Two fermions and an impurity in a one-dimensional trap

Two identical fermions A of mass 1 and an atom B of mass 1 move on a continuous line, each in a harmonic trap with ħ = ω = 1. Pairs repel by gδ(x − x′), with g(AB) = 0.5. E is the lowest level of even parity of the internal motion, without the centre of mass's ½.

Bounds are rounded outwards (lower ones down, upper ones up); a tiny safety margin can shift even round values. Gaps come from the printed numbers.

In mass-scaled coordinates this is a plane oscillator, where a pair of reduced mass μ makes a δ line of strength γ = g√μ: 0.5√(1/2) = 0.35355 for AB. Each ordering fills a wedge of angle φ, with cos²φ = (1/2) × (1/2)/1² = 1/4 (60.00°) for AAB and cos²φ = (1/2) × (1/2)/1² = 1/4 (60.00°) for ABA. Free levels are 3, 5, 5, 7, 7, 7, 9, 9, …, and hard cores on all three pairs give 1 + 180°/60.00° in AAB, so 3 ≤ E ≤ 4.

In the free state with (1, 1) quanta along and across AA, √π V = 2 × 0.35355 × 9/16 ≈ 0.398, so first order estimates 3 + 0.398/√π = 3.225.

Weinstein weakens each line by letting it act on only n Hermite modes. With G their free resolvent, each negative eigenvalue of 1/γ + G(ε) is a level lifted above ε. Take ε = 3.06 and the mode exp(−x²/2), which leaves 2.56 for the motion across. On one line G = Γ(−1.03)/2Γ(−0.53) = −4.6342. Between lines √π G = Σⱼ C(2j, j) 4⁻ʲ cos²ʲφ/(2j + 1 − ε):
AB and the other AB: −1/2.06 − (1/8)/0.06 + (3/128)/1.94 + (5/1024)/3.94 + 0.00107/5.94 + …, so the whole series gives G = −1.4416.
On the normalized difference of the AB modes, 1/γ + G = 2.8284 − 4.6342 + 1.4416 ≈ −0.36. Of one free level under 3.06, none can stay, so E ≥ 3.06. At 3.11, 1.242 lifts zero of one, too few.

Rayleigh–Ritz with polynomials in each wedge's polar coordinates gives upper bounds. Gaps are relative to the shift from 3, about 0.194.
n | trial functions | lower | upper | gap | time
1 | 3 | 3.06 | 3.80 | 381% | 40 ms
2 | 10 | 3.1940 | 3.1974 | 1.8% | 50 ms
4 | 36 | 3.1940867 | 3.1940888 | 0.0011% | 50 ms
8 | 78 | 3.19408673 | 3.19408674 | 5.2×10⁻⁶% | 70 ms
So 3.19408673 ≤ E ≤ 3.19408674.

The same methods enclose the other low levels of this symmetry.
level | free | bounds (lower at n = 8) | all cores hard
second | 5 | [5.131471, 5.131472] | 3 + 180°/60.00° ≈ 6.000 in AAB
third | 5 | [5.211110, 5.211111] | 1 + 360°/60.00° ≈ 7.000 in AAB
fourth | 7 | [7.000000, 7.000001] | 1 + 360°/60.00° ≈ 7.000 in ABA
fifth | 7 | [7.112192, 7.112193] | 5 + 180°/60.00° ≈ 8.000 in AAB
sixth | 7 | [7.209243, 7.209244] | 3 + 360°/60.00° ≈ 9.000 in AAB

Scaling all couplings:
g(AB) | lower at n = 16 | upper
0.05 | 3.0221124 | 3.0221125
0.25 | 3.1042800 | 3.1042801
1 | 3.3380114 | 3.3380115
5 | 3.7593632 | 3.7593633